3 + 2 unequal charges on the sphere S² with the inverse-cube repulsion 1/r³

5 classical particles lie on the unit sphere in ℝ³: 3 of kind A with charge q = 1 and 2 of kind B with charge q = 4. A pair at chord distance r has the energy qq′ times 1/r³. Enclose the lowest total energy E₀.

Bounds are rounded outwards (lower ones down, upper ones up). Unless stated otherwise, gaps come from the printed bounds.

With t = x·y = 1 − r²/2, two unit charges have f(t) = 1/(2 − 2t)^(3/2). The zonal polynomials of S² are P₁ = t, P₂ = (3t² − 1)/2, P₃ = (5t³ − 3t)/2, P₄ = (35t⁴ − 30t² + 3)/8, … By the addition theorem, Σ_ij z_i z_j P_k(t_ij) ≥ 0 for any weights z.

First take z = q. Then any h = Σ c_k P_k ≤ f with c₁, c₂, … ≥ 0 gives E₀ ≥ [121c₀ − 35h(1)]/2, as Σq = 11 and Σq² = 35. That is the Delsarte–Yudin problem for M = 121/35 ≈ 3.457 equal particles. If their low multipoles vanished, a particle's partners would have Σ t^j = M⟨t^j⟩ − 1, with the uniform average ⟨t^j⟩, that is −1, 0.1524, … The best h of degree m touches f at the nodes t of their Gauss or Radau rule, with weights w, and proves 17.5 Σ w f. The table uses the unrounded t and w.
m | t (w) | f(t) | lower bound
1 | −0.407 (2.46) | 0.2118 | 9.10

A single h touches f at the same t for all pairs, whatever their charges. Instead give pairs of the kinds a and b their own h_ab = c_ab + Σ G_k[a, b] P_k ≤ f. If the matrices G_k are positive semidefinite, each multipole term T_k = ½ Σ_ij q_i q_j G_k[a_i, a_j] P_k(t_ij) is nonnegative, and E is a constant plus Σ_pairs qq′(f − h_ab) + Σ T_k. A certificate of degree 2, checked in interval arithmetic, is
h_AA = 0.51049 + 0.7863 P₁ + 0.4008 P₂
h_AB = 0.39573 + 0.3981 P₁ + 0.1072 P₂
h_BB = 0.29388 + 0.2016 P₁ + 0.0287 P₂
The G_k pass an exact positivity test, with determinants 3.4×10⁻⁵, 1.1×10⁻⁵. The constant is qq′c_ab for each pair, less ½q² Σ_k G_k[a, a] for each particle:
E₀ ≥ 3 × 0.51049 + 24 × 0.39573 + 16 × 0.29388 − 1.5 × 1.1871 − 16 × 0.2303 = 10.26562.

Semidefinite programs give the best certificates. The middle columns are the dual optimum's nearest shell with at least 0.05 partners, as t (partners), and are uncertified.
degree | A around A | A around B | B around B | lower bound | seconds
1 | 0.033 (2) | −0.256 (3) | −0.631 (1) | 9.858 | 0.07
2 | 0.249 (1.47) | −0.206 (3) | −0.694 (1) | 10.266 | 0.1
3 | 0.198 (1.59) | −0.179 (2.83) | −0.662 (1) | 10.312 | 0.2
6 | 0.198 (1.59) | −0.179 (2.83) | −0.662 (1) | 10.312 | 0.3
12 | 0.208 (1.56) | −0.181 (2.85) | −0.669 (1) | 10.313 | 0.5

The best of 800 numerical descents (point group C2v) has its nearest pairs in these ranges (up to four in a row).
pairs | t (partners) | energy of all such pairs
A around A | 0.28 (1.33), −0.84 (0.67) | 1.311
A around B | −0.11 (2), −0.4 (1) | 6.525
B around B | −0.68 (1) | 2.592
So 10.313 ≤ E₀ ≤ 10.428. Relative to the upper bound, the gap is 13% with a single h of degree 1, and with matrices 5.5% at degree 1, 1.6% at 2, 1.1% at 3, 1.1% at 6 and 1.1% at 12.

From unrounded values, the last gap comes from f − h on AB pairs (51%), T₂ (20%), f − h on AA pairs (16%), T₃ (8%) and other terms, each no larger (5% in all). In the degree-12 certificate, the top eigenvectors of G₁, G₂, …, times the charges, weight a B 2.01, 0.97, −0.46 times as much as an A, against the charge ratio 4.